A Landau-level droplet of five bosons at L = 14 with contact repulsion: bounds from smaller clusters

Five bosons in the plane are restricted to one Landau level, with orbitals of angular momentum 0, 1, 2, … and total angular momentum L = 14, which leaves 70 states. A pair of relative angular momentum m (even) has the energy V_m = 1 at m = 0 and 0 beyond. Bound the least interaction energy E.

Bounds are rounded outwards (lower ones down, upper ones up). Gaps come from the printed numbers.

The energy is Σ V_m n_m, where n_m ≥ 0 is the mean number of pairs with that m, so conditions on the n_m bound it from below. The m of the 10 pairs sum to 5/2 times the part of L that isn't in the centre of mass, so Σ m n_m ≤ 5·14/2 = 35, a mean m ≤ 7/2. That allows n₂ = 10, so it gives only E ≥ 0.

The guiding-centre structure factor at wave number √x is a mean square. Averaged over directions, that says S(x) = 2.5 exp(x/2) + Σ n_m L_m(x) ≥ 0, with Laguerre's L_m. With the first term rounded up, that optimum has S(1.5) ≈ 5.3 + 10·(−0.875) ≈ −3.5. Imposing it at 19 points up to x = 5 moves the optimum to n₂ ≈ 7.12, n₄ ≈ 0.979 and n₈ ≈ 1.90, and gains nothing.

Clusters give another bound. Let e_k(M) be the least energy of k particles with angular momentum M. Any k of the five have the same energy per pair as the whole, and a mean internal M ≤ 14(k − 1)/4, so the lower convex hull of e_k over all M ≤ 14 bounds that energy. Only M near the mean are listed, but the hull also takes in the others, bounded by diagonalization or by the hull for k − 1.
k = 3, mean M ≤ 7: the bound on e₃(6) is already 0, so there is no gain.
k = 4, mean M ≤ 21/2: for M = 6 to 14, e₄ ≥ 1.3818, 1.3749, 0.6635, 0.6635, 0.6635, 0.6635, 0, 0, 0. The hull rests on M = 8 and 12, so E ≥ (10/6)·[(3/8)·0.6635 + (5/8)·0] ≥ 0.41.

From above, the best single configuration, in the orbitals 0² 3² 8¹ (exponents are occupations), has n₀, n₂, …, n₁₄ ≈ 2.65, 3.91, 1.75, 0.89, 0.06, 0.73, 0, 0 and, from all its unrounded n_m, E ≤ 2.66. Diagonalization gives 1.23, 5.37, 1.23, 1.55, 0.57, 0.05, 0.0003, 0 and E ≤ 1.23, with two units of L in the centre of mass.
bound | largest matrix | E ≥ | gap/1.23 | time
pairs | 1 | 0.00 | 100% | –
pairs and S(x) | 1 | 0.00 | 100% | 1 ms
k = 3 | 19 | 0.00 | 100% | 10 ms
k = 4 | 47 | 0.41 | 67% | 9 ms

For L = 11 to 16, the best of these methods, rerun at each L, put E in [1.10, 1.81], [0.82, 1.23], [0.62, 1.23], [0.41, 1.23], [0.20, 0.63], [0.00, 0.63].